Ground-state bootstrap of an anharmonic well in a magnetic field

A spinless particle of unit mass and charge moves in ℝ², with ħ = 1, in a uniform field B = 2 across the plane. H = ½(p − A)² + V, with A = ½B(−y, x) and
  V = 0.5(x² + y²) + 0.25(x² + y²)² − x²y² + 0.5x.
Bound the ground energy E₀ on both sides.

Bounds, including those on V and trial energies, are rounded outwards (lower ones down, upper ones up). Widths, growth factors and percentages come from the printed numbers.

Expanded,
  H = 0.5p_x² + 0.5p_y² − xp_y + yp_x + 0.25x⁴ − 0.5x²y² + 0.25y⁴ + x² + y² + 0.5x.
Means are averaged over the symmetry y → −y with complex conjugation. The equations of motion are
  i[H, x] = p_x + y
  i[H, y] = p_y − x
  i[H, p_x] = p_y − x³ + xy² − 2x − 0.5
  i[H, p_y] = −p_x + x²y − y³ − 2y
and stationarity gives
  O = y: ⟨p_y⟩ − ⟨x⟩ = 0
  O = p_x: ⟨p_y⟩ − ⟨x³⟩ + ⟨xy²⟩ − 2⟨x⟩ − 0.5 = 0
  O = xy: ⟨xp_y⟩ + ⟨yp_x⟩ − ⟨x²⟩ + ⟨y²⟩ = 0
  O = xp_x: ⟨p_x²⟩ + ⟨xp_y⟩ + ⟨yp_x⟩ − ⟨x⁴⟩ + ⟨x²y²⟩ − 2⟨x²⟩ − 0.5⟨x⟩ = 0
  O = yp_y: ⟨p_y²⟩ − ⟨xp_y⟩ − ⟨yp_x⟩ + ⟨x²y²⟩ − ⟨y⁴⟩ − 2⟨y²⟩ = 0
No operator lowers the ground energy, so ⟨O†[H, O]⟩ ≥ 0:
  O = x − iy: −⟨xp_y⟩ + ⟨yp_x⟩ + ⟨x²⟩ + ⟨y²⟩ + 1 ≥ 0
  O = p_x + ip_y: −⟨p_x²⟩ − ⟨p_y²⟩ + ⟨x³p_y⟩ + ⟨x²yp_x⟩ − ⟨xy²p_y⟩ − ⟨y³p_x⟩ + 2⟨xp_y⟩ − 2⟨yp_x⟩ + 0.5⟨p_y⟩ + ⟨x²⟩ + ⟨y²⟩ + 2 ≥ 0
  O = p_x − ip_y: ⟨p_x²⟩ + ⟨p_y²⟩ − ⟨x³p_y⟩ − ⟨x²yp_x⟩ + ⟨xy²p_y⟩ + ⟨y³p_x⟩ − 2⟨xp_y⟩ + 2⟨yp_x⟩ − 0.5⟨p_y⟩ + ⟨x²⟩ + ⟨y²⟩ + 2 ≥ 0
  O = p_x − ix: −⟨p_x²⟩ + ⟨xp_y⟩ − ⟨yp_x⟩ − ⟨x⁴⟩ + ⟨x²y²⟩ − 0.5⟨x²⟩ − 0.5⟨y²⟩ − 0.5⟨x⟩ + 1.5 ≥ 0
  O = p_y − iy: −⟨p_y²⟩ + ⟨xp_y⟩ − ⟨yp_x⟩ + ⟨x²y²⟩ − ⟨y⁴⟩ − 0.5⟨x²⟩ − 0.5⟨y²⟩ + 1.5 ≥ 0
Products of x and p are Weyl-ordered.

The lowest Landau level and V ≥ −0.115, which a sum of squares proves, give E₀ ≥ 0.885. With mixed moments, H equals 1.33 + v†Gv, where the positive pivots of G's Gaussian elimination show that it is a sum of squares:
  v = (p_y, ip_x, x² − y², iy, x, 1), G = [0.5, −0.346, 0, −0.698, −0.5, 0; −0.346, 0.5, −0.096, 0.5, 0.687, 0.105; 0, −0.096, 0.25, −0.006, 0, −0.0112; −0.698, 0.5, −0.006, 0.9776, 0.719, 0.0067; −0.5, 0.687, 0, 0.719, 1.0224, 0.154; 0, 0.105, −0.0112, 0.0067, 0.154, 0.055], pivots ≈ 0.50, 0.26, 0.21, 0.0021, 0.0017, 0.0091
So E₀ ≥ 1.33.

By themselves, squares O†O with O above weight 2 add nothing, since their leading terms can't cancel. They count in the rows that impose both ⟨O†O⟩ ≥ 0 and ⟨O†[H, O]⟩ ≥ 0. The weights are 1 for x and y and 2 for each momentum. The table has the least and greatest ⟨H⟩ that the constraints allow, for all O up to a weight, from exactly checked semidefinite duals. The width between them is relative to E₀ − min V ≈ 1.55.

constraints | free moments | lower | upper | width | seconds
squares only | 16 | 1.340 | none | — | 0.07
both, weight 2 | 12 | 1.340 | 1.76 | 0.27 | 0.1
both, weight 3 | 26 | 1.4335 | 1.448 | 0.0094 | 0.2
both, weight 4 | 42 | 1.4351062 | 1.43525 | 9.3×10⁻⁵ | 0.8
both, weight 5 | 69 | 1.43511271 | 1.43511309 | 2.5×10⁻⁷ | 4

A trial state with 46 oscillator states a mode gives E₀ ≤ 1.43511275. With constraints left out at weight 3, each bound's distance from the opposite end of the best interval, [1.43511271, 1.43511275], grows by the factor in brackets:

restriction | lower | upper
momenta appear in no product | 1.4275 (×4.7) | 1.73 (×23)
no O above weight 2 mixes variables | 1.341 (×58) | 1.76 (×25)
⟨O†[H, O]⟩ ≥ 0 only to weight 2, stationarity kept | 1.340 (×59) | 1.76 (×25)
⟨O†O⟩ only to weight 2 | 1.340 (×59) | 1.69 (×20)

With ⟨H⟩ at most the trial state's energy, the constraints bound other means, beside uncertified values.

mean of | certified at weight 3 | an optimum with squares only
L = xp_y − yp_x | [0.1087, 0.1158] | 0.089
x² + y² | [0.7257, 0.7334] | 0.78
x | [−0.3208, −0.3150] | −0.29
x² − y² | [0.0709, 0.0805] | 0.045
(x² + y²)² | [1.034, 1.070] | not fixed

The trial states (x + iy)ᵐ exp(−(x² + y²)/4v) have energies
  m = 0: 0.25/v + 2v + v² ≤ 1.523 at v = 0.31
  m = 1: 0.5/v − 1 + 4v + 3v² ≤ 2.137 at v = 0.29
At B = 0, weight 3 and a trial state put the ground energy in [1.0923, 1.0939], so the diamagnetic shift is in [0.34121, 0.34282]. Keeping the zero-field state adds B²⟨x² + y²⟩/8 ≈ 0.4330, which is 26% above the shift's upper bound. In other fields, at weight 3:

B | E₀ | ⟨xp_y − yp_x⟩
1 | [1.184, 1.200] | [0.050, 0.068]
3 | [1.784, 1.797] | [0.173, 0.210]
4 | [2.1923, 2.2020] | [0.247, 0.288]